Frustrating spins 1/2 on a fan of 5 triangles

All 7 sites have spin s = 1/2. H = Σ J Sᵢ·Sⱼ over 11 bonds:
J = 1 on 1–2, 2–3, 2–7, 4–5, 5–6, 5–7
J = x on 1–7, 3–4, 3–7, 4–7, 6–7
As x rises from 0, bound the first point x* at which the ground state's total spin changes.

Bounds are rounded outwards (lower ones down, upper ones up), and the intercepts and slopes of the states' lines are rounded up. Percentages come from the printed bounds.

Write H = A + xB. For x ≤ 0, Lieb–Mattis applies to the sublattices {1,3,4,6,7} and {2,5}, of spins 5×1/2 = 5/2 and 2×1/2 = 1, so S = 3/2. Let E be the lowest energy with S = 3/2, and F that of the other 3 sectors. Certified diagonalization (<0.1 s) gives, at x = 0:
S | multiplets | energy ≥ | slope ⟨B⟩ ≤
1/2 | 14 | −2.273 | 0.066
3/2 | 14 | −2.455 | 1.093
5/2 | 6 | −0.708 | 1.061
7/2 | 1 | 1.499 | 1.251

Split B into solvable pieces, with S(…) summing spins:
  0.5 S(3,4,7)² ≥ 0.5×(1/2)×(3/2) = 0.375
  S₇·S(1,6) ≥ −(1/2)×(1 + 1) = −1
Subtract the squares' s(s+1) terms, 1.5×0.75 = 1.125. So B ≥ 0.375 − 1 − 1.125 = −1.75. By Weyl, F ≥ −2.273 − 1.75x while E's state at x = 0 gives E ≤ −2.454 + 1.093x, so x* ≥ 0.181/2.843 ≥ 0.0636.

E and F are concave, so they lie above their chords and below their states' lines ⟨A⟩ + x⟨B⟩. The spin holds while one of E's lines is under F's chords, and has changed once one of F's lines is under E's chords. A coarse scan first finds the spin changed at x = 0.5, so start there.
x = 0.5: E ≥ −1.939 with line −2.409 + 0.943x, and F ≥ −2.382 (S = 1/2) with line −1.786 − 1.189x.
  −2.454 + 1.093x minus F's chord is −0.181 at 0 and 0.4745 at 0.5, so x* ≥ 0.5×0.181/0.6555 ≥ 0.138.
  S = 1/2's line from x = 0, −2.272 + 0.066x, minus E's chord is 0.183 at 0 and −0.3 at 0.5, so x* ≤ 0.5×0.183/0.483 ≤ 0.190.
x = 0.15: E ≥ −2.293 with line −2.451 + 1.064x, and F ≥ −2.274 (S = 1/2) with line −2.263 − 0.062x.
  [0, 0.15] is safe: at worst, at 0.15, −2.291 < −2.274.
  −2.451 + 1.064x minus F's chord is −0.0174 at 0.15 and 0.463 at 0.5, so x* ≥ 0.15 + 0.35×0.0174/0.4804 ≥ 0.1626.
  −2.263 − 0.062x minus E's chord is 0.0207 at 0.15 and −0.355 at 0.5, so x* ≤ 0.15 + 0.35×0.0207/0.3757 ≤ 0.1693.
x = 0.173: E ≥ −2.2679 with line −2.4508 + 1.0579x, and F ≥ −2.2747 (S = 1/2) with line −2.2608 − 0.0795x.
  −2.4508 + 1.0579x minus F's chord is −0.018115 at 0.15 and 0.0069167 at 0.173, so x* ≥ 0.15 + 0.023×0.018115/0.0250317 ≥ 0.1666.
  −2.2608 − 0.0795x minus E's chord is 0.020275 at 0.15 and −0.0066535 at 0.173, so x* ≤ 0.15 + 0.023×0.020275/0.0269285 ≤ 0.1674.
x = 0.167: E ≥ −2.2743 with line −2.451 + 1.0593x, and F ≥ −2.2742 (S = 1/2) with line −2.2616 − 0.0752x.
  −2.4508 + 1.0579x minus F's chord is −0.018115 at 0.15 and 0.0000693 at 0.167, so x* ≥ 0.15 + 0.017×0.018115/0.0181843 ≥ 0.1669.
  −2.2616 − 0.0752x minus E's chord is 0.0001416 at 0.167 and −0.0067096 at 0.173, so x* ≤ 0.167 + 0.006×0.0001416/0.0068512 ≤ 0.1672.

So 0.1669 ≤ x* ≤ 0.1672. The width is 0.18% of the lower end, and Weyl's bound reached 38% of that end. To first order in x, S = 1/2 would cross at (−2.273 + 2.455)/(1.093 − 0.066) ≈ 0.177. Classical spins start to cant near 0.150. Further diagonalization finds a ground state with S = 1/2 at x = 0.168, 0.5, 1, 1.5, 2, 3, 5 and 10.